Magnetization steps of spins 5/2 on a ring of 8 with third-neighbour bonds

All 8 sites have spin s = 5/2. H = Σ J Sᵢ·Sⱼ over 16 bonds:
J = 1 on 1–2, 1–4, 1–6, 1–8, 2–3, 2–5, 2–7, 3–4, 3–6, 3–8, 4–5, 4–7, 5–6, 5–8, 6–7, 7–8
Bound the lowest energy E(S) of each total spin. With M the total Sᶻ, which M are provably the ground state's in H − hM?

Bounds on E(S) are rounded outwards (lower ones down, upper ones up). Gaps, steps and percentages come from the printed numbers.

The polarized state has E(20) = 16×6.25 = 100. A magnon Σ uᵢS⁻ᵢ lowers this by ε if εuᵢ = Σⱼ J sⱼ(uᵢ − uⱼ). Here Σⱼ J sⱼ is 10 on every site, which leads to ε(ε − 10)⁶(ε − 20) = 0. The largest ε is 20. With each spin split into 2s spins 1/2, magnons are bosons whose hard cores and SᶻSᶻ repulsion (J > 0) only raise the energy, so E(20 − k) ≥ 100 − 20k, and ε is the saturation field. A mode with this ε has u = 1 on {1,3,5,7} and −1 on {2,4,6,8}.

For S = 15, split H − 15M into solvable pieces, whose minima add up to a lower bound. S(A) sums the spins on the sites A, and a ⊗ b → c gives the sizes of two spins and of their sum. M′ is a piece's own M:
  S(1,3,5,7)·S(2,4,6,8) − 15M′ is least at 10 ⊗ 10 → 14: −5 − 15×14 = −215
The pieces' fields total 15 on every site. The sum is −215, so at M = S, E(S) ≥ −215 + 15S.

A moment bound minimizes ⟨H⟩ requiring only ⟨O†O⟩ ≥ 0 for spin polynomials O of a given degree (at degree 3, scalars and vectors on connected sites), and that S² acts as S(S+1) in the moments used. From degree 2 it also uses two facts about a sector's lowest state: ⟨[H, Sᵢ·Sⱼ×Sₖ]⟩ = 0, and ⟨[O, [H, O]]⟩ ≥ 0 for O = Σ c Sᵢ·Sⱼ. At S = 15 the sizes are 2 (<0.1 s), 11 (<0.1 s) and 34 (<0.1 s) moments. Certified bounds on E(S), with the pieces retuned for each S:
S | multiplets | magnons ≥ | pieces ≥ | degree 1 ≥ | degree 2 ≥ | degree 3 ≥ | trial ≤
19 | 7 | 80.00 | 80.00 | 49.99 | 79.99 | 79.99 | 80.00
18 | 28 | 60.00 | 61.00 | 30.99 | 60.99 | 60.99 | 61.01
17 | 84 | 40.00 | 43.00 | 12.99 | 42.99 | 42.99 | 43.01
16 | 210 | 20.00 | 26.00 | −4.01 | 25.99 | 25.99 | 26.01
15 | 462 | 0.00 | 10.00 | −20.01 | 9.99 | 9.99 | 10.01
14 | 916 | −20.00 | −5.00 | −35.01 | −5.01 | −5.01 | −4.99
13 | 1660 | −40.00 | −19.00 | −49.01 | −19.01 | −19.01 | −18.99
12 | 2779 | −60.00 | −32.00 | −62.01 | −32.01 | −32.01 | −31.99
11 | 4333 | −80.00 | −44.00 | −74.01 | −44.01 | −44.01 | −43.99
10 | 6328 | −100.00 | −55.00 | −85.01 | −55.01 | −55.01 | −54.99
9 | 8680 | −120.00 | −65.00 | −95.01 | −65.01 | −65.01 | −64.99
8 | 11,200 | −140.00 | −74.00 | −104.01 | −74.01 | −74.01 | −73.99
7 | 13,600 | −160.00 | −82.00 | −112.01 | −82.01 | −82.01 | −81.99
6 | 15,520 | −180.00 | −89.00 | −119.01 | −89.01 | −89.01 | −88.99
5 | 16,576 | −200.00 | −95.00 | −125.01 | −95.01 | −95.01 | −94.99
4 | 16,429 | −220.00 | −100.00 | −130.01 | −100.01 | −100.01 | −99.99
3 | 14,875 | −240.00 | −104.00 | −134.01 | −104.01 | −104.01 | −103.99
2 | 11,900 | −260.00 | −107.00 | −137.01 | −107.01 | −107.01 | −106.99
1 | 7700 | −280.00 | −109.00 | −139.01 | −109.01 | −109.01 | −108.99
0 | 2666 | −300.00 | −110.00 | −140.01 | −110.01 | −110.01 | −109.99

Relative to the spectrum's width, about 100 + 109.99 = 209.99, the worst gaps to the trial energies are 90% for magnons (at S = 0), mere rounding for pieces, 14% for degree 1 (at S = 0), mere rounding for degree 2 and mere rounding for degree 3.

M = S is lowest wherever its trial energy − hS is below the lower bound − hS′ of every other spin S′. That proves these steps below saturation:
  M = 0 between h = 0 and −109 + 109.99 = 0.99
  M = 1 between h = −108.99 + 110 = 1.01 and −107 + 108.99 = 1.99
  M = 2 between h = −106.99 + 109 = 2.01 and −104 + 106.99 = 2.99
  M = 3 between h = −103.99 + 107 = 3.01 and −100 + 103.99 = 3.99
  M = 4 between h = −99.99 + 104 = 4.01 and −95 + 99.99 = 4.99
  M = 5 between h = −94.99 + 100 = 5.01 and −89 + 94.99 = 5.99
  M = 6 between h = −88.99 + 95 = 6.01 and −82 + 88.99 = 6.99
  M = 7 between h = −81.99 + 89 = 7.01 and −74 + 81.99 = 7.99
  M = 8 between h = −73.99 + 82 = 8.01 and −65 + 73.99 = 8.99
  M = 9 between h = −64.99 + 74 = 9.01 and −55 + 64.99 = 9.99
  M = 10 between h = −54.99 + 65 = 10.01 and −44 + 54.99 = 10.99
  M = 11 between h = −43.99 + 55 = 11.01 and −32 + 43.99 = 11.99
  M = 12 between h = −31.99 + 44 = 12.01 and −19 + 31.99 = 12.99
  M = 13 between h = −18.99 + 32 = 13.01 and −5 + 18.99 = 13.99
  M = 14 between h = −4.99 + 19 = 14.01 and 10 + 4.99 = 14.99
  M = 15 between h = 10.01 + 5 = 15.01 and 26 − 10.01 = 15.99
  M = 16 between h = 26.01 − 10 = 16.01 and 43 − 26.01 = 16.99
  M = 17 between h = 43.01 − 26 = 17.01 and 61 − 43.01 = 17.99
  M = 18 between h = 61.01 − 43 = 18.01 and 80 − 61.01 = 18.99
  M = 19 between h = 80 − 61 = 19 and 100 − 80 = 20
The widest of these, at 19/20 of the full M, spans 5.0% of the saturation field. The graph is bipartite, so Lieb–Mattis gives S = 0 at h = 0 without any numerics.